Cutting p-quaterphenyl into fragments: lower bounds in the Hubbard model

The molecule is C₂₄H₁₈, with the SMILES c1ccc(-c2ccc(-c3ccc(-c4ccccc4)cc3)cc2)cc1. Its 24 carbons, numbered in that order, have one π orbital each, and the 27 bonds are 1–2–…–18, 19–20, 21–22, 23–24, 1–24, 4–23, 5–22, 8–21, 9–20, 12–19 and 13–18. The Hamiltonian is H = −t Σ hᵢⱼ + U Σ nᵢ↑nᵢ↓, where hᵢⱼ = Σσ (c†ᵢσ cⱼσ + h.c.) hops along a bond. Here t = 1 and U = 4, so energies are in units of t.

We bound E₀, the lowest energy of this finite lattice model with 24 π electrons, using interacting pieces of at most six atoms.

Bounds are rounded outwards (lower ones down, upper ones up), unless marked “about”. Gaps and percentages come from the printed numbers.

From above, the best determinant found, which breaks spin symmetry with |n↑ − n↓| up to 0.77, gives −12.510 and a matrix-product state of bond dimension 300 gives E₀ ≤ −15.526, with a hopping energy of −26.7. For a lower bound, put xᵢ = nᵢ − 1 and qᵢ = xᵢ²/2. Since Σxᵢ = 0, the on-site terms equal 4Σqᵢ. If H is cut into pieces, E₀ is at least the sum of their lowest eigenvalues, each taken over all electron numbers N and spins S (Anderson's bound).

Start with the connected triples. Each term is shared equally among those of the 36 pieces that contain it. Like pieces share a row.

piece | how many | N, S | energy ≥
−(1/2)(h₁₂ + h₂₃) + (4/3)(q₁ + q₂) + q₃ | 4 | 3, 1/2 | −0.8247
−(1/2)(h₁₂ + h₁,₂₄) + (4/3)(q₁ + q₂ + q₂₄) | 2 | 3, 1/2 | −0.7932
−(1/2)h₂₃ − (1/3)h₃₄ + (4/3)q₂ + q₃ + (4/7)q₄ | 4 | 3, 1/2 | −0.7195
−(1/3)h₃₄ − (1/4)h₄₅ + q₃ + (4/7)(q₄ + q₅) | 12 | 3, 1/2 | −0.4961
−(1/3)(h₃₄ + h₄,₂₃) + q₃ + q₂₃ + (4/7)q₄ | 6 | 3, 1/2 | −0.5561
−(1/3)h₅₆ − (1/2)h₆₇ + (4/7)q₅ + q₆ + q₇ | 8 | 3, 1/2 | −0.7603

So E₀ ≥ −4×0.8247 − 2×0.7932 − 4×0.7195 − 12×0.4961 − 6×0.5561 − 8×0.7603 = −23.1354. The pieces' ground states disagree: ⟨h₅₆⟩ is 0.95 in {5, 6, 7} but 1.40 in {4, 5, 6} (the symmetry-averaged trial state has 1.00), and ⟨q₅⟩ is 0.072 in {5, 6, 7} but 0.154 in {4, 5, 22} (the trial state has 0.129). Moving a little of a term to the piece where it contributes the higher energy raises the sum.

The next table tunes the shares, then adds a free-electron piece that spans the whole graph (its minimum is −Σ|one-electron levels|), and then lets overlapping pieces trade terms Sᵢ·Sⱼ, xᵢxⱼ and longer hops that cancel in the sum. A linking piece is a bond that those rings miss, with its neighbours if that makes at most six.

pieces | how many | atoms in each | equal | tuned | free piece | trades | gap/hopping energy | seconds
bonds | 27 | 2 | −35.16 | −35.10 | −27.45 | −27.45 | 45% | 0.9
stars (an atom and its neighbours) | 24 | 3–4 | −21.35 | −18.76 | −18.76 | −18.60 | 12% | 2.2
connected triples | 36 | 3 | −23.14 | −20.93 | −20.73 | −20.72 | 19% | 2.2
hexagons with linking pieces | 7 | 6 | −18.66 | −17.08 | −17.08 | −16.86 | 5.0% | 12
connected sets of four | 54 | 4 | −22.87 | −18.13 | −18.13 | −17.49 | 7.4% | 7.8
bonds with all their neighbours | 27 | 4–6 | −20.93 | −17.77 | −17.77 | −17.16 | 6.1% | 17

For the hexagons with linking pieces, the three steps remove 50%, 0% and 7% of the equal shares' gap. Without the free piece, the tuned bonds do worse than simply dropping U, which gives about −33.16.

Here is a whole certificate on the hexagons with linking pieces, with the shares from the column “tuned” rounded. Copies are images under the symmetries of H. A piece's slack is its mean in the symmetry-averaged trial state less its bound.

piece | copies | N, S | energy ≥ | slack
−(h₁₂ + h₁,₂₄ + h₂₃ + h₂₃,₂₄) − 0.3(h₃₄ + h₄,₂₃) + 4(q₁ + q₂ + q₂₄) + 3.4(q₃ + q₂₃) − 0.6q₄ | 2 | 5, 1/2 or 7, 1/2 | −2.900 | 0.083
−0.7(h₃₄ + h₄,₂₃) − h₄₅ − 0.3(h₅₆ + h₅,₂₂) + 0.6(q₃ + q₂₃) + 4.6q₄ + 2.8q₅ | 2 | tie, 5 to 7 electrons | −1.855 | 0.317
−0.7(h₅₆ + h₅,₂₂) − (h₆₇ + h₂₁,₂₂) − 0.5(h₇₈ + h₈,₂₁) + 1.2q₅ + 4(q₆ + q₂₂) + 3.7(q₇ + q₂₁) + 0.5q₈ | 2 | 6, 0 | −2.832 | 0.215
−0.5(h₇₈ + h₈,₂₁ + h₉,₁₀ + h₉,₂₀) − h₈₉ + 0.3(q₇ + q₁₀ + q₂₀ + q₂₁) + 3.5(q₈ + q₉) | 1 | 6, 0 | −1.908 | 0.326

So E₀ ≥ −2×2.900 − 2×1.855 − 2×2.832 − 1.908 = −17.082. The slacks of all copies add up to 1.556, which is this certificate's gap, and 41% of that lies in the piece on {3, 4, 5, 6, 22, 23} and its image. The best entry in the table of all the cuts gives −16.86 ≤ E₀ ≤ −15.526.